Six spin-polarized electrons on Haldane's sphere at 2l = 17 with V₁, V₃ and V₅ repulsion

N = 6 spin-polarized electrons share the 18 orbitals of one Landau level on a sphere, a finite shell with l = 17/2. That is the value 2l = (5/2) N + 2 of the conjugate Read–Rezayi ν = 2/5 state. With n_m the number of pairs of angular momentum 2l − m (m odd), and Haldane's pseudopotentials V_m as coefficients,
H = n₁ + 0.4 n₃ + 0.1 n₅.
Bound the ground-state energy E.

Bounds are rounded outwards (lower ones down, upper ones up), and the certificate's constant down. Gaps come from the printed numbers.

The 9 numbers n_m ≥ 0 sum to 15. Spread evenly over the pair states they give 4.618, the mean energy of all 18,564 states. The occupations 100000011110000001 of the L_z orbitals give E ≤ 2.785. An unrestricted determinant (0.1 s) gives E ≤ 2.459. The best vector in 676 occupation states (30 ms) gives E ≤ 2.047. Gaps to the best upper bound are given as shares of the 2.571 gained below that mean.

Minimizing ⟨H⟩ over mean n_m, under conditions that every state obeys, bounds E from below. The rank-k density multipole has the square G_k = 6 + 2 Σ R_k(m) n_m ≥ 0, where the 6j symbol in R_k(m) = 18(−1)^m{17/2 17/2 17−m; 17/2 17/2 k} makes it a polynomial in x = (17 − m)(18 − m)/161.5 − 1: R₁ = x, R₂ = (969 x² + 6 x − 323)/640.
With G₁ alone, the minimum 0.626 has n₅ = 144/23 and n₇ = 201/23, where R₁ ≈ −0.034, −0.319 and G₁ = 0. Dually, with rounded multipliers, every V_m ≥ 0.1119 + 0.3511 R₁, and Σ R_k n_m ≥ −3, so E ≥ 15·0.1119 − 3·0.3511 ≥ 0.625.
With G₁ and G₂ alone, the minimum 1.514 has n₃ ≈ 1.03, n₅ ≈ 11.04 and n₁₇ ≈ 2.93, where R₂ ≈ −0.365, −0.503, 1.000 and G₁ = G₂ = 0. Dually, again with rounded multipliers, every V_m ≥ 0.3277 + 0.7309 R₁ + 0.4031 R₂, so E ≥ 15·0.3277 − 3·1.1340 ≥ 1.513.
With G₁, …, G₈ alone, the minimum 1.529 has n₃ ≈ 1.09, n₅ ≈ 10.92, n₁₅ ≈ 0.864 and n₁₇ ≈ 2.12, where R₇ ≈ −0.074, −0.062, −0.135, −1.000 and G₁ = G₂ = G₇ = 0.
Each row gives the bound, and the multipole that its minimum violates most, both from unrounded n_m.
conditions | E ≥ | gap | worst multipole | time
G_k, k ≤ 1 | 0.626 | 55% | G₂ = −6.5 | <1 ms
G_k, k ≤ 2 | 1.514 | 21% | G₁₁ = −7.6 | <1 ms
G_k, k ≤ 3 | 1.514 | 21% | G₁₁ = −7.6 | <1 ms
G_k, k ≤ 4 | 1.514 | 21% | G₁₁ = −7.6 | <1 ms
G_k, k ≤ 5 | 1.514 | 21% | G₁₁ = −7.6 | <1 ms
G_k, k ≤ 6 | 1.514 | 21% | G₁₁ = −7.6 | 1 ms
G_k, k ≤ 8 | 1.529 | 20% | G₁₁ = −5.1 | 2 ms
G_k, k ≤ 10 | 1.529 | 20% | G₁₁ = −5.1 | 2 ms
G_k, k ≤ 12 | 1.604 | 17% | all ≥ 0 | 3 ms

A rounded certificate for the full linear program subtracts
0.339 G₁ + 0.177 G₂ + 0.03 G₁₁ + 0.024 G₁₂
from H, leaving the constant −3.42000 and pair energies ≥ 0.33457. So E ≥ 15·0.33457 − 3.42000 ≥ 1.598. The best trial state's excess of 0.449 over that sits, by unrounded values, in G₂ (46%), G₁₁ (16%), G₁₂ (12%), n₁ (7%), n₉ (7%) and n₁₃ (6%), with the other 6% in smaller terms. The unrounded certificate, which isn't printed, proves the stronger 1.604.

For cubic O, O†O + OO† has no three-body part, so it constrains the n_m too. Its positivity for O = a†a†a† (T1: 21 blocks up to 3×3, 40 ms) leaves the bound as it is. Adding O = a†a†a (T2: 25 blocks up to 9×9, 0.1 s) gives 1.928 (gap 4.6%). In all, 1.928 ≤ E ≤ 2.047, with the lower bound from the run with T2, whose own certificate isn't printed.

The mean n_m at each optimum, and the structure factor from all the unrounded n_m (uncertified):
m | x | spread evenly | linear program | + T1, T2 | best trial
1 | 0.68 | 3.24 | 0 | 0.00 | 0.24
3 | 0.30 | 2.84 | 1.70 | 3.45 | 3.11
5 | −0.03 | 2.45 | 9.25 | 5.50 | 5.56
7 | −0.32 | 2.06 | 1.15 | 2.38 | 2.42
9 | −0.55 | 1.67 | 0 | 0.56 | 0.58
11 | −0.74 | 1.27 | 0 | 0.66 | 0.36
13 | −0.88 | 0.88 | 0 | 0.95 | 0.97
15 | −0.96 | 0.49 | 2.04 | 1.23 | 1.36
17 | −1.00 | 0.10 | 0.86 | 0.28 | 0.40
G_k/6 for k = 1, …, 12, linear program: 0, 0, 0.21, 2.96, 0.41, 0.66, 0.49, 1.89, 1.18, 0.52, 0, 0.
+ T1, T2: 0.00, 0.10, 0.49, 2.02, 0.97, 0.88, 0.94, 1.03, 0.82, 0.57, 0.44, 0.31.
Best trial: 0.00, 0.20, 0.44, 2.10, 0.78, 0.89, 0.89, 1.07, 0.86, 0.61, 0.40, 0.36.

With the same H and other fluxes:
2l | E ≥ | E ≤
15 | 2.663 | 2.715
16 | 2.275 | 2.432
17 | 1.928 | 2.047
18 | 1.617 | 1.776
The cusp E(16) + E(18) − 2E(17) lies between −0.202 and 0.352, which leaves its sign open.